Raising a lower bound with T1 and T2 operators, a few at a time: one B–C π bond and one C–C π bond of the molecule C=C=BS

The molecule C₂H₃BS (SMILES C=C=BS, with its heavy atoms numbered from the left). It lies in the xy plane. Bond lengths in Å: C1–C2 1.31; C2–B 1.36. We keep 4 electrons in 4 atom-centred combinations of RHF/cc-pVDZ orbitals, and freeze the other 32. They are 1 = pz(C1), 2 = pz(C2), 3 = p(C2), 4 = p(B).

Let a_p and b_p remove an up and a down electron from orbital p, and E_pq = a_p†a_q + b_p†b_q. Then H = Σ h_pq E_pq + ½ Σ (pq|rs) (E_pq E_rs − δ_qr E_ps) is defined by these rounded integrals, with h_pq = h_qp and (pq|rs) = (qp|rs) = (rs|pq). Any others are set to zero. That can drop small repulsion integrals. With that and the rounding, this H is only a model of the active space. Energies are in millihartree.
h11 = −1159, h22 = −1533, h33 = −1488, h44 = −1058, h12 = −144, h34 = −154
(11|11) = 583, (11|22) = 334, (11|33) = 327, (11|44) = 199, (22|22) = 608, (22|33) = 552, (22|44) = 313, (33|33) = 623, (33|44) = 319, (44|44) = 489
(12|12) = 8, (23|23) = 31, (24|24) = 2, (34|34) = 7
(11|12) = −23, (11|34) = −7, (22|12) = −19, (22|34) = −12, (33|12) = −18, (33|34) = −14, (44|34) = −8
(12|34) = 2

E₀ is the lowest energy of this finite-basis H for 4 electrons with total spin 0. ⟨H⟩ is linear in the moments γ_pq = ⟨E_pq⟩ and Γ(pq|rs) = ⟨E_pq E_rs⟩ − δ_qr γ_ps, the spin-free one- and two-electron reduced density matrices (RDMs). As H is real, we can take the state to be real, with γ_pq = γ_qp and Γ(pq|rs) = Γ(rs|pq) = Γ(qp|sr). Minimizing ⟨H⟩ over all values of the moments that meet a chosen set of necessary conditions is a semidefinite program, and gives a lower bound (the variational 2-RDM method, or bootstrap).

Our operators are the excitations E_pq, the triplet excitations M_pq = √6 b_p†a_q, the singlet pairs S_pq = b_q a_p + b_p a_q, the triplet pairs T_pq = √6 a_q a_p, the hole pairs S† and T†, and c_p = √2 a_p and c†. The square roots only clear fractions. Averaging a state over all directions of its spin leaves γ and Γ unchanged, so we always do so, for trial states too. Then γ and Γ determine the averages of our operators' products, through ⟨a_p†a_q⟩ = γ_pq/2, ⟨a_p†b_r†b_s a_q⟩ = [2Γ(pq|rs) + Γ(ps|rq)]/6 and ⟨a_p†a_r†a_s a_q⟩ = [Γ(pq|rs) − Γ(ps|rq)]/6, and the same with a and b exchanged.

The N-representability conditions that we impose are:
- Sum rules, two for the number of electrons and one for the total spin: Σ γ_pp = 4, Σ_r Γ(pq|rr) = 3γ_pq and Σ_r Γ(pr|rq) = 0.
- The square O†O has ⟨O†O⟩ ≥ 0 for every real combination O of the operators in a chosen basis, so that their moment matrix ⟨A†B⟩ is positive semidefinite. It has a block for each type of operator, and the constant 1 counts as type E. Complete blocks give the P (S, T), Q (S†, T†) and G (E, M) conditions.

For a cubic operator O, the three-body terms cancel in the anticommutator {O†, O} = O†O + OO†, which we take as its square. So ⟨{O†, O}⟩ ≥ 0 is one more condition on the same moments (Erdahl). Cubic operators in the basis get blocks of their own, with entries ⟨{A†, B}⟩. The blocks Ec and Ma hold the products E_pq c_r (spin 1/2) and M_pq a_r (spin 3/2), and if complete they give the T2 condition. Sc and Ta hold S_pq c_r (spin 1/2) and T_pq a_r (spin 3/2), and give T1. Not all are independent, as S_pq c_r + S_qr c_p + S_rp c_q = 0. As in the T2′ condition, block Ec can also take linear operators L′ and L″, through ⟨(O + L′)†(O + L′) + (O + L″)(O + L″)†⟩ ≥ 0. We still write this as ⟨{O†, O}⟩, counting L′ and L″ among O's terms and marking them, as in c1′ and c1″.

This H is small enough to diagonalize, so we do that first. To make a trial state, we take the main kets of the exact lowest state, and optimize and round their amplitudes. This trial state, which we don't normalize, gives an upper bound. In its kets, pq creates the singlet pair a_p†b_q† + a_q†b_p†, and pp creates a_p†b_p†.
ψ = 200|12 34⟩ + 156|12 33⟩ + 148|22 34⟩ + 128|12 44⟩ + 126|11 34⟩ + 113|11 33⟩ + 110|22 33⟩ + 107|22 44⟩ + 73|11 44⟩ + 11|14 23⟩ − 4|11 22⟩ − 4|33 44⟩
Its energy is U ≈ −3718.925, and its correlation energy, counted from the determinant of its most occupied natural orbitals, is 43. The orbitals hold 0.95, 1.05, 1.07 and 0.93 electrons. By the gap we mean U minus the lower bound, and by a gain or loss a rise or fall of the lower bound. We also use E₀ to judge our progress and decide when to stop.

We start with every linear and quadratic operator in the basis. The bound is then −3720.148.

At each step we look for single operators or small groups that would rule out the current minimizer, and shortlist them, mainly by cheap estimates that use ψ. We try each candidate by solving again, and keep the one that raises the bound most per operator. Those that we show or work through are picked afterwards: the winner, and a sample that favours large gains and violations. Choices are made before rounding, and ties or very near ties are broken arbitrarily. Gains, losses and computed bounds follow from the rounded gaps, so a very small gain or loss shows as zero. Moments, matrix entries, weights and other diagnostics are each rounded from unrounded values, so they can disagree in the last digits, or show as zero when small. Numbers are computed in floating point unless they are called proved. Proved bounds are rounded outwards, and the windows between them come from the printed numbers, as do percentages. By the minimizer we mean the optimal moments, taken near their analytic centre if they aren't unique.

The dual solution is a certificate: it writes ⟨H⟩ as the bound plus nonnegative terms, such as weighted squares. A term's slack is its value in ψ, so the slacks add up to the gap and show where the bound, or ψ, falls short. In a tight certificate, an operator's square can therefore have a large weight only if the operator nearly annihilates ψ. A certificate's split into squares isn't unique, so squares that we quote in different places can come from different splits. If a square averages to −v at the minimizer, forcing it up to zero should raise the bound by about kv²/2, where k is its stiffness. A new operator often gains more than that, since it allows other squares too. One extra solve gives the stiffness of every square: 1/k = gᵀ(∇²Φ)⁻¹g, where g is the gradient of that average with respect to the independent moments, and Φ = −μ Σ log det is the interior-point solver's barrier, summed over the blocks and scalar inequalities, at the central path's point with μ = gap/200.

Step 1. The gap is 1.223. We try 22 candidates, and show 8.
Slack in each block or other part of the certificate, leaving out any that rounds to zero: E 0.77, M 0.14, S 0.04, S† 0.07, T 0.10, T† 0.10.
(a) The minimizer has Γ(14|23) = 0.032 (0.008 in ψ; coefficient 0 in ⟨H⟩). For A = S44c3, B = S14c2 and C = S11c3,
⟨{A†, A}⟩ = 8 − 4γ33 − 8γ44 + 4Γ(33|44) + 4Γ(44|44) = 0
⟨{A†, B}⟩ = 2Γ(14|23) = 0.064, ⟨{B†, B}⟩ = 4 − 2γ11 − 2γ22 − 2γ44 + Γ(11|22) + 2Γ(11|44) + 2Γ(14|41) + Γ(22|44) = 0.568
⟨{A†, C}⟩ = 4Γ(14|14) = −0.067, ⟨{B†, C}⟩ = 2Γ(14|32) = −0.891, ⟨{C†, C}⟩ = 8 − 8γ11 − 4γ33 + 4Γ(11|11) + 4Γ(11|33) = 1.41
So O = A − 0.7B − 0.4C has ⟨{O†, O}⟩ = −0.031, against 0.011 in ψ.
Adding S11c3, S14c2 and S44c3 would give the enlarged matrix the lowest eigenvalue −0.018, whose eigenvector's square has stiffness 3200, which suggests a gain of 0.52. They gain 0.329, though none of them helps alone.
(b) The minimizer has Γ(14|23) = 0.032 (0.008 in ψ; coefficient 0 in ⟨H⟩) and Γ(14|41) = −0.481 (−0.467 in ψ; coefficient 0 in ⟨H⟩). For A = S11c2, B = S14c3 and C = S13c4,
⟨{A†, A}⟩ = 8 − 8γ11 − 4γ22 + 4Γ(11|11) + 4Γ(11|22) = 0
⟨{A†, B}⟩ = 2Γ(14|23) = 0.064, ⟨{B†, B}⟩ = 4 − 2γ11 − 2γ33 − 2γ44 + Γ(11|33) + 2Γ(11|44) + 2Γ(14|41) + Γ(33|44) = 0.552
⟨{A†, C}⟩ = 2Γ(13|24) = 0.064, ⟨{B†, C}⟩ = −2 + γ11 + γ33 + γ44 − Γ(11|33) − Γ(11|44) − Γ(13|31) − Γ(14|41) + Γ(34|43) = 0.652, ⟨{C†, C}⟩ = 4 − 2γ11 − 2γ33 − 2γ44 + 2Γ(11|33) + Γ(11|44) + 2Γ(13|31) + Γ(33|44) = 0.753
So O = A − 0.9B + 0.7C has ⟨{O†, O}⟩ = −0.031, against 0.0089 in ψ.
Adding S11c2, S13c4 and S14c3 would give eigenvalue −0.014 and stiffness 16000, so we expect 1.6, except that a gain can't exceed the gap. They gain 0.704, though none of them helps alone.
(c) The minimizer has Γ(23|32) = −0.597 (−0.585 in ψ; coefficient 31 in ⟨H⟩, counting every term with this moment). For A = E23c4 and B = E24c3,
⟨{A†, A}⟩ = 2γ22 − Γ(22|44) + 2Γ(23|32) + Γ(33|44) = 0.552
⟨{A†, B}⟩ = −γ22 − Γ(23|32) − Γ(24|42) + Γ(34|43) = 0.6525, ⟨{B†, B}⟩ = 2γ22 − Γ(22|33) + 2Γ(24|42) + Γ(33|44) = 0.753
So O = A − 0.9B has ⟨{O†, O}⟩ = −0.013, against 0.0048 in ψ.
Adding E23c4 and E24c3 would give eigenvalue −0.0076 and stiffness 17000, so we expect 0.49. They gain 0.489, though neither helps alone.
Gains from other candidates: E13c4, E14c3 and E23c3 → 0.646; E23c2, E41c2 and E42c1 → 0.542; M11a2, M13a4 and M42a4 → 0.704; S11c2, S14c3 and S44c2 → 0.263; S14c2, S24c1 and S44c3 → 0.674.
We keep E23c4 and E24c3. To see why E23c4 and E24c3 go together, note that (E23c4)†|12 34⟩ = (E24c3)†|12 34⟩ and (E23c4)†|14 23⟩ = −2 (E24c3)†|12 34⟩. In ψ, |12 34⟩ and |14 23⟩ have amplitudes 200 and 11, so they cancel in the adjoint of E23c4 − 0.89 E24c3. Its square averages to 0.0047 in ψ, against 0.58 for E23c4 alone. The new certificate has E24c3 in the square of E23c4 − 0.84 E24c3, with weight 45.

Step 2. The gap is 0.734. We try 30 candidates, and show 6.
Terms with most slack, taking at most one from each block: the square of E23c4 − 0.84 E24c3 with weight 45 has 0.29; the square of E44 + 0.52 E34 − 0.44 E43 − 0.91 + … with weight 178 has 0.11.
(a) The minimizer has Γ(23|32) = −0.602 (−0.585 in ψ; coefficient 31 in ⟨H⟩). For A = E23c4, B = E14c4 and C = E24c3,
⟨{A†, A}⟩ = 2γ22 − Γ(22|44) + 2Γ(23|32) + Γ(33|44) = 0.540
⟨{A†, B}⟩ = Γ(14|32) = −0.442, ⟨{B†, B}⟩ = γ11 − Γ(11|44) + Γ(44|44) = 0.373
⟨{A†, C}⟩ = −γ22 − Γ(23|32) − Γ(24|42) + Γ(34|43) = 0.644, ⟨{B†, C}⟩ = −Γ(12|34) − Γ(14|32) = −0.504, ⟨{C†, C}⟩ = 2γ22 − Γ(22|33) + 2Γ(24|42) + Γ(33|44) = 0.768
So O = A + 0.5B − 0.5C has ⟨{O†, O}⟩ = −0.0088, against 0.0043 in ψ.
Adding E14c4 would give eigenvalue −0.0062 and stiffness 10000, so we expect 0.19. It gains 0.261.
(b) The minimizer has Γ(23|32) = −0.602 (−0.585 in ψ; coefficient 31 in ⟨H⟩). For A = E23c4, B = E24c3 and C = E32c4,
⟨{A†, A}⟩ = 2γ22 − Γ(22|44) + 2Γ(23|32) + Γ(33|44) = 0.5396
⟨{A†, B}⟩ = −γ22 − Γ(23|32) − Γ(24|42) + Γ(34|43) = 0.64357, ⟨{B†, B}⟩ = 2γ22 − Γ(22|33) + 2Γ(24|42) + Γ(33|44) = 0.7676
⟨{A†, C}⟩ = 2Γ(23|23) = −0.029, ⟨{B†, C}⟩ = −Γ(23|23) = 0.014, ⟨{C†, C}⟩ = 2γ33 + Γ(22|44) + 2Γ(23|32) − Γ(33|44) = 1.28
So O = A − 0.84B + 0.03C has ⟨{O†, O}⟩ = −0.0013, against 0.0068 in ψ.
Adding E32c4 would give eigenvalue −0.00077 and stiffness 320000, so we expect 0.095. It gains 0.049.
(c) The minimizer has Γ(14|23) = 0.026 (0.008 in ψ; coefficient 0 in ⟨H⟩). For A = S11c2 and B = S14c3,
⟨{A†, A}⟩ = 8 − 8γ11 − 4γ22 + 4Γ(11|11) + 4Γ(11|22) = −0.0002
⟨{A†, B}⟩ = 2Γ(14|23) = 0.053, ⟨{B†, B}⟩ = 4 − 2γ11 − 2γ33 − 2γ44 + Γ(11|33) + 2Γ(11|44) + 2Γ(14|41) + Γ(33|44) = 0.54
So O = A − 0.1B has ⟨{O†, O}⟩ = −0.0054, against 0.0033 in ψ.
Adding S11c2 and S14c3 would give eigenvalue −0.0053 and stiffness 8100, so we expect 0.11. They gain 0.159, and separately they gain 0.000 and 0.000.
Gains from other candidates: E13c3 → 0.100; E31c3 → 0.080; E41c4 → 0.098.
We keep E14c4, which takes two electrons from p(B) and puts one into pz(C1).

Step 3. The gap is 0.473. We try 29 candidates, and show 7.
For A = S11c2 and B = S34c1,
⟨{A†, A}⟩ = 8 − 8γ11 − 4γ22 + 4Γ(11|11) + 4Γ(11|22) = −0.0001
⟨{A†, B}⟩ = −2Γ(13|24) − 2Γ(14|23) = −0.109, ⟨{B†, B}⟩ = 4 − 2γ11 − 2γ33 − 2γ44 + Γ(11|33) + Γ(11|44) + 2Γ(33|44) + 2Γ(34|43) = 2.59
So O = A + 0.04B has ⟨{O†, O}⟩ = −0.0047, against 0.0020 in ψ.
Adding S11c2 and S34c1 would give eigenvalue −0.0046 and stiffness 7600, so we expect 0.080. They gain 0.074, and separately they gain 0.001 and 0.000.
Other candidates:
add | lowest eigenvector of the enlarged matrix | eigenvalue −v | eigenvector's square in ψ | k | kv²/2 | gain
E41c4 | 0.8 E23c4 − 0.6 E24c3 + 0.2 E14c4 − 0.04 E41c4 | −0.0020 | 0.0014 | 35000 | 0.070 | 0.095
E41c4, E44c1 | 0.8 E23c4 − 0.6 E24c3 + 0.2 E14c4 − 0.06 E41c4 + … | −0.0033 | 0.0018 | 13000 | 0.071 | 0.128
E42c3 | 0.8 E23c4 − 0.6 E24c3 + 0.2 E14c4 − 0.018 E42c3 | −0.00043 | 0.00070 | 450000 | 0.042 | 0.030
M13a4, M32a3 | M13a4 − 0.04 M32a3 | −0.0033 | 0.0016 | 14000 | 0.076 | 0.073
S11c2, S13c4 | S11c2 − 0.08 S13c4 | −0.0042 | 0.0019 | 9300 | 0.082 | 0.071
S11c3, S14c2, S44c3 | 0.9 S44c3 − 0.4 S14c2 − 0.2 S11c3 | −0.0091 | 0.0030 | 1600 | 0.066 | 0.100
We keep E41c4, which takes two electrons from pz(C1) and p(B) and puts one into p(B).

Step 4. The gap is 0.378. We try 38 candidates, and show 8.
Terms with most slack: the square of E44 + 0.53 E34 − 0.44 E43 − 0.93 + … with weight 166 has 0.12; the square of E23c4 − 0.69 E24c3 + 0.29 E14c4 − 0.03 E41c4 with weight 48 has 0.042.
For A = S11c2 and B = S34c1,
⟨{A†, A}⟩ = 8 − 8γ11 − 4γ22 + 4Γ(11|11) + 4Γ(11|22) = −0.0001
⟨{A†, B}⟩ = −2Γ(13|24) − 2Γ(14|23) = −0.070, ⟨{B†, B}⟩ = 4 − 2γ11 − 2γ33 − 2γ44 + Γ(11|33) + Γ(11|44) + 2Γ(33|44) + 2Γ(34|43) = 2.59
So O = A + 0.03B has ⟨{O†, O}⟩ = −0.0020, against 0.00093 in ψ.
Adding S11c2 and S34c1 would give eigenvalue −0.0020 and stiffness 20000, so we expect 0.040. They gain 0.030, and separately they gain 0.002 and 0.000.
Other candidates:
add | eigenvector | −v | in ψ | k | kv²/2 | gain
E41c3 | 0.8 E23c4 − 0.6 E24c3 + 0.2 E14c4 + 0.01 E41c3 + … | −0.00012 | 0.00061 | 560000 | 0.004 | 0.007
E44c1 | 0.8 E23c4 − 0.6 E24c3 + 0.2 E14c4 − 0.02 E44c1 + … | −0.00056 | 0.00056 | 240000 | 0.038 | 0.033
c1″ | 0.8 E23c4 − 0.6 E24c3 + 0.2 E14c4 − 0.01 c1″ + … | −0.00010 | 0.00056 | 2100000 | 0.011 | 0.007
M13a4 | M13a4 | −0.000060 | 0.00055 | 260000 | <0.001 | 0.002
M13a4, M32a3 | M13a4 − 0.03 M32a3 | −0.0015 | 0.00050 | 37000 | 0.042 | 0.030
S11c2 | S11c2 | −0.000080 | 0.00073 | 140000 | <0.001 | 0.002
S11c2, S13c4 | S11c2 − 0.05 S13c4 | −0.0019 | 0.00061 | 22000 | 0.040 | 0.030
We keep E44c1, which takes two electrons from pz(C1) and p(B) and puts one into p(B).

Step 5. The gap is 0.345. We try 28 candidates, and show 8.
The minimizer has Γ(11|33) = 1.043 (1.038 in ψ). For A = M13a4 and B = M32a3,
⟨{A†, A}⟩ = 3γ11 − 2Γ(11|33) − 2Γ(11|44) − Γ(13|31) − Γ(14|41) + Γ(33|44) − Γ(34|43) = −0.0001
⟨{A†, B}⟩ = 2Γ(13|24) + Γ(14|23) = 0.042, ⟨{B†, B}⟩ = 3γ33 − Γ(22|33) − 2Γ(23|32) − 3Γ(33|33) = 2.02
So O = A − 0.02B has ⟨{O†, O}⟩ = −0.0010, against 0.00026 in ψ.
Adding M13a4 and M32a3 would give eigenvalue −0.00093 and stiffness 67000, so we expect 0.029. They gain 0.020, and separately they gain 0.002 and 0.000.
Other candidates:
add | eigenvector | −v | in ψ | k | kv²/2 | gain
E13c4, E23c3, E24c4 | 0.6 E23c3 + 0.5 E23c4 − 0.5 E24c4 − 0.4 E24c3 + … | −0.0026 | 0.00035 | 7200 | 0.024 | 0.038
E42c3 | 0.8 E23c4 − 0.6 E24c3 + 0.2 E14c4 + 0.008 E42c3 + … | −0.000060 | 0.00032 | 2700000 | 0.005 | 0.004
E42c3, E43c2 | 0.8 E23c4 − 0.6 E24c3 + 0.2 E14c4 − 0.08 E41c4 + … | −0.00053 | 0.00031 | 190000 | 0.027 | 0.030
M13a4 | M13a4 | −0.000067 | 0.00055 | 310000 | 0.001 | 0.002
S11c2 | S11c2 | −0.000089 | 0.00073 | 170000 | 0.001 | 0.002
S11c2, S13c4 | S11c2 − 0.04 S13c4 | −0.0012 | 0.00034 | 39000 | 0.028 | 0.020
S11c2, S22c1 | 0.7 S11c2 + 0.7 S22c1 | −0.0022 | 0.00073 | 9100 | 0.022 | 0.020
We keep E42c3 and E43c2.

Step 6. The gap is 0.315. We try 29 candidates, and show 5.
Gains from some candidates: E14c3, E23c3 and E24c4 → 0.036; M13a4 and M23a4 → 0.018; M13a4 and M32a3 → 0.016; S11c2 and S13c4 → 0.017; S11c2 and S22c1 → 0.018.
A larger group can help where its members can't. So when progress is slow, we may also add many of a block's operators at once, and repeatedly drop those that the certificate needs least. Of the groups along the way that are small enough for one step (never over 14) and keep over 15% of the gain that the pruning starts with, we take the one that gains most per operator. Blocks that are hardly violated or lack fewer than four operators are left out. A dash means that the operators added gain too little to be worth pruning, or that pruning left no such group. In block Ec the pruning starts from only 64 of the missing operators.
block | lowest eigenvalue if complete | missing operators | gain from all | group left by pruning | its gain | per operator
Ec | −0.0058 | 65 | 0.289 | E11c2, E12c2, E22c1, E31c4, E32c4, E33c1, E33c2, E34c1, E34c2, E44c2, c2″ | 0.140 | 0.013
Ma | −0.0059 | 24 | 0.175 | M12a4, M21a2, M31a3, M31a4, M32a4, M41a2, M41a3, M42a3 | 0.105 | 0.013
Sc | −0.0071 | 24 | 0.175 | S11c3, S11c4, S13c2, S14c2, S22c3, S23c1, S24c1, S33c1, S33c2, S34c1, S44c1, S44c2 | 0.152 | 0.013
We keep M12a4, M21a2, M31a3, M31a4, M32a4, M41a2, M41a3 and M42a3.

Step 7. The gap is 0.210. We try 34 candidates, and show 9.
Slack by part: E 0.087, M 0.038, S 0.021, S† 0.010, Ec 0.006, Ma 0.048.
Terms with most slack: the square of E11 + 0.5 E44 + 0.38 E21 − 1.8 + … with weight 321 has 0.08; the square of M32a4 + 0.84 M42a3 − 0.34 M41a3 − 0.21 M31a3 + … with weight 41 has 0.034.
(a) For A = M41a2, B = M12a4 and C = M22a3,
⟨{A†, A}⟩ = 3γ44 + Γ(11|22) − 2Γ(11|44) − Γ(12|21) − Γ(14|41) − 2Γ(22|44) − Γ(24|42) = 0.00036
⟨{A†, B}⟩ = 3Γ(14|14) = −0.0195, ⟨{B†, B}⟩ = 3γ11 − 2Γ(11|22) − 2Γ(11|44) − Γ(12|21) − Γ(14|41) + Γ(22|44) − Γ(24|42) = 1.07
⟨{A†, C}⟩ = 2Γ(13|24) + Γ(14|23) = 0.0361, ⟨{B†, C}⟩ = −2Γ(12|34) − Γ(14|32) = −1.43, ⟨{C†, C}⟩ = 3γ22 − 3Γ(22|22) − Γ(22|33) − 2Γ(23|32) = 2.07
So O = A − 0.06B − 0.06C has ⟨{O†, O}⟩ = −0.00062, against 0.000072 in ψ.
Adding M22a3 would give eigenvalue −0.00063 and stiffness 66000, so we expect 0.013. It gains 0.019.
(b) The minimizer has Γ(23|23) = −0.0070 (−0.0050 in ψ; coefficient 31 in ⟨H⟩). For A = M23a4, B = M42a3, C = M32a4 and D = M41a3,
⟨{A†, A}⟩ = 3γ22 − 2Γ(22|33) − 2Γ(22|44) − Γ(23|32) − Γ(24|42) + Γ(33|44) − Γ(34|43) = 0.00083
⟨{A†, B}⟩ = 3Γ(24|24) = −0.0151, ⟨{B†, B}⟩ = 3γ44 + Γ(22|33) − 2Γ(22|44) − Γ(23|32) − Γ(24|42) − 2Γ(33|44) − Γ(34|43) = 0.9861
⟨{A†, C}⟩ = −3Γ(23|23) = 0.0210, ⟨{B†, C}⟩ = −3Γ(34|34) = −1.0222, ⟨{C†, C}⟩ = 3γ33 − 2Γ(22|33) + Γ(22|44) − Γ(23|32) − Γ(24|42) − 2Γ(33|44) − Γ(34|43) = 1.1165
⟨{A†, D}⟩ = 3Γ(14|24) = 0.0000, ⟨{B†, D}⟩ = Γ(12|33) − 2Γ(12|44) − Γ(13|32) − Γ(14|42) = 0.210, ⟨{C†, D}⟩ = 0, ⟨{D†, D}⟩ = 3γ44 + Γ(11|33) − 2Γ(11|44) − Γ(13|31) − Γ(14|41) − 2Γ(33|44) − Γ(34|43) = 1.12
So O = A − 0.33B − 0.32C + 0.06D has ⟨{O†, O}⟩ = −0.0011, against 0.00046 in ψ.
Adding M23a4 would give eigenvalue −0.0016 and stiffness 3400, so we expect 0.004. It gains 0.009.
Gains from other candidates: M11a2 → 0.003; M11a3 → 0.018; M13a4 → 0.008; M32a3 → 0.013; M43a4 → 0.011; S12c4 and S44c3 → 0.009; S24c1 and S44c3 → 0.011.
We keep M22a3, which takes two electrons from pz(C2) and p(C2) and puts one into pz(C2). The new certificate has M22a3 in the square of M41a2 − 0.04 M22a3 − 0.04 M12a4, with weight 44.

Step 8. The gap is 0.191. We try 33 candidates, and show 9.
(a) The minimizer has Γ(23|32) = −0.5822 (−0.5851 in ψ; coefficient 31 in ⟨H⟩). For A = M31a2, B = M12a3, C = M21a3 and D = M11a4,
⟨{A†, A}⟩ = 3γ33 + Γ(11|22) − 2Γ(11|33) − Γ(12|21) − Γ(13|31) − 2Γ(22|33) − Γ(23|32) = 0.00045
⟨{A†, B}⟩ = 3Γ(13|13) = −0.0127, ⟨{B†, B}⟩ = 3γ11 − 2Γ(11|22) − 2Γ(11|33) − Γ(12|21) − Γ(13|31) + Γ(22|33) − Γ(23|32) = 0.937
⟨{A†, C}⟩ = −3Γ(23|23) = 0.0180, ⟨{B†, C}⟩ = −3Γ(12|12) = −0.9836, ⟨{C†, C}⟩ = 3γ22 − 2Γ(11|22) + Γ(11|33) − Γ(12|21) − Γ(13|31) − 2Γ(22|33) − Γ(23|32) = 1.066
⟨{A†, D}⟩ = −2Γ(13|24) − Γ(14|23) = −0.030, ⟨{B†, D}⟩ = Γ(12|43) − Γ(13|42) = 1.28, ⟨{C†, D}⟩ = −2Γ(12|34) − Γ(14|32) = −1.43, ⟨{D†, D}⟩ = 3γ11 − 3Γ(11|11) − Γ(11|44) − 2Γ(14|41) = 2.07
So O = A − 0.13B − 0.13C + 0.003D has ⟨{O†, O}⟩ = −0.00037, against 0.00047 in ψ.
Adding M11a4, M12a3, M21a3 and M31a2 would give eigenvalue −0.0025 and stiffness 3500, so we expect 0.011. They gain 0.044.
(b) For A = M41a2 and B = M43a4,
⟨{A†, A}⟩ = 3γ44 + Γ(11|22) − 2Γ(11|44) − Γ(12|21) − Γ(14|41) − 2Γ(22|44) − Γ(24|42) = 0.00056
⟨{A†, B}⟩ = Γ(13|24) − Γ(14|23) = 0.00164, ⟨{B†, B}⟩ = 3γ44 − Γ(33|44) − 2Γ(34|43) − 3Γ(44|44) = 0.00402
So O = A − 0.4B has ⟨{O†, O}⟩ = −0.00011, against 0.000005 in ψ.
Adding M43a4 would give eigenvalue −0.00012 and stiffness 27000, so we expect less than 0.001. It gains 0.001.
Gains from other candidates: E31c2, E41c1, E42c1 and E42c2 → 0.004; M11a3 → 0.001; M11a4, M12a3 and M21a3 → 0.031; M13a4 → 0.007; M21a4 → 0.003; M23a4 → 0.008; M42a4 → 0.003.
We keep M11a4, M12a3, M21a3 and M31a2.

Step 9. The gap is 0.147. We try 43 candidates, and show 6.
Gains from some candidates: E21c2, E22c1 and c1″ → 0.001; M11a3 → 0.003; M22a4 → 0.001; M33a4 → 0.001; M43a4 → 0.003; S22c1, S23c4 and S33c1 → 0.000.
We again add many operators at once and prune them. In block Ec the pruning starts from only 64 of the missing operators.
block | lowest eigenvalue if complete | missing operators | gain from all | group left by pruning | its gain | per operator
Ec | −0.0035 | 65 | 0.121 | E11c2, E12c2, E21c1, E23c3, E33c2, E34c2, E41c3, c1′, c1″, c2″ | 0.079 | 0.0079
Ma | −0.0013 | 11 | 0.007 | M32a3, M33a4 | 0.005 | 0.0025
Sc | −0.0016 | 24 | 0.007 | S11c2, S11c3, S13c2, S14c3, S22c1, S22c3, S23c1, S24c1, S33c1, S33c2, S34c1, S44c1, S44c2 | 0.005 | 0.0004
We keep E11c2, E12c2, E21c1, E23c3, E33c2, E34c2, E41c3, c1′, c1″ and c2″.

With 30 operators added, the bound is −3718.993 and the gap is 0.068. We stop here, because little is left to gain in this way.

To judge what completing one block would gain, we can add up kv²/2 over the negative eigenvectors that it would have at the last minimizer:
block | lowest eigenvalue | Σ kv²/2 | gain
Ec | −0.0016 | 0.063 | 0.042
Ma | −0.0019 | 0.011 | 0.013
Sc | −0.0026 | 0.012 | 0.013
Ta | 0 | 0 | 0.000
Completing every cubic block would leave a gap of 0.026.

To see which of the first 8 choices still matter, we take each out of the final basis in turn:
operators | gain when added | loss if removed now
E23c4, E24c3 | 0.489 | 0.001
E14c4 | 0.261 | 0.001
E41c4 | 0.095 | 0.000
E44c1 | 0.033 | 0.078
E42c3, E43c2 | 0.030 | 0.041
M12a4, M21a2, M31a3, M31a4, M32a4, M41a2, M41a3, M42a3 | 0.105 | 0.109
M22a3 | 0.019 | 0.068
M11a4, M12a3, M21a3, M31a2 | 0.044 | 0.080

A cheaper search takes the candidate with the highest score per operator at each step, without trying the others. Let −v be the lowest eigenvalue that the candidate's block would have at the minimizer, and s the average in ψ of that eigenvector's square. To offset the factors √6, we divide the violations in blocks Ma and Ta by 1.5 before comparing them. From the same start, each score picks up to 15 operators, and stops sooner if it finds no candidate that fits. These are its picks, and the gap after each:
By the violation v: S11c3, S14c2 and S44c3 → 0.894; S24c1 → 0.354; S22c3 and S23c1 → 0.292; S13c2 → 0.247; S11c4 → 0.222; S33c4 → 0.206; S22c4 → 0.198; S23c4, S24c3, S44c1 and S44c2 → 0.174; S33c2 → 0.167.
By the relative violation v/(v + s): M11a2 and M32a3 → 0.840; M41a3 → 0.570; M13a4 → 0.342; M23a4 → 0.314; M31a4 → 0.306; M31a3 → 0.274; M42a3 → 0.230; M32a4 → 0.213; M21a2 → 0.186; S24c1 and S44c3 → 0.178; S11c3 → 0.173; S13c2 and S22c3 → 0.150.
By their product v²/(v + s): S11c3, S14c2, S24c1 and S44c3 → 0.354; S22c3 and S23c1 → 0.292; S33c4 → 0.265; S11c4 and S22c4 → 0.232; S13c2 → 0.198; S23c4, S24c3, S44c1 and S44c2 → 0.174; S33c2 → 0.167.
By the estimate kv²/2, capped at gap × v/(v + s): S11c2, S13c4 and S14c3 → 0.519; S33c2 → 0.420; S44c2 → 0.329; S23c4, S24c3 and S44c1 → 0.206; M41a2 and M43a4 → 0.183; S11c4, S12c3, S22c4 and S24c1 → 0.158; S12c4 → 0.152.
The search above, which also added many operators at once and pruned them, left 0.210 after 15 operators.

The sum-of-squares certificate for the conditions that we chose, rounded to rational numbers and verified in exact arithmetic, proves E₀ ≥ −3718.993. These are some of its main squares:
weight | operator | slack
57 | S34† + 0.71 S33† + 0.67 S44† + 0.05 S11† + … | 0.003
33 | S34 − 0.76 S44 − 0.62 S33 − 0.15 S11 + … | 0.003
135 | c1″ + 0.82 c2″ + 0.38 c1′ − 0.32 E21c1 + … | 0.013
62 | M21a2 − 0.11 M31a3 − 0.06 M42a3 + 0.06 M41a3 + … | 0.001
29 | M21a3 + 0.82 M12a3 + 0.18 M11a4 − 0.16 M31a2 + … | 0.003
22 | M32a4 + 0.83 M42a3 − 0.55 M41a3 − 0.42 M31a4 + … | 0.001
The operator S34 − 1.1 S44 takes an electron from the antibonding combination of p(C2) and p(B), φ3 − 1.1φ4 (where φ_p is orbital p), which holds only 0.05 electrons. So its square averages to only 0.10 in ψ, against 1.3 for S34 alone.
Note that M12a3|22 34⟩ = −M21a3|11 34⟩. These kets have amplitudes 148 and 126 in ψ, so they cancel in M12a3 + 1.2 M21a3. Its square averages to 0.11 in ψ, against 0.95 for M12a3 alone.
Note that M42a3|12 33⟩ = −M32a4|12 44⟩. These kets have amplitudes 156 and 128 in ψ, so they cancel in M42a3 + 1.2 M32a4. Its square averages to 0.13 in ψ, against 1.0 for M42a3 alone.

With the trial state, we have proved −3718.993 ≤ E₀ ≤ −3718.924, a window of 0.069, or 0.16% of ψ's correlation energy. Our earlier diagonalization gave E₀ ≈ −3718.928, so the lower bound is off by 0.065 and the upper by 0.004.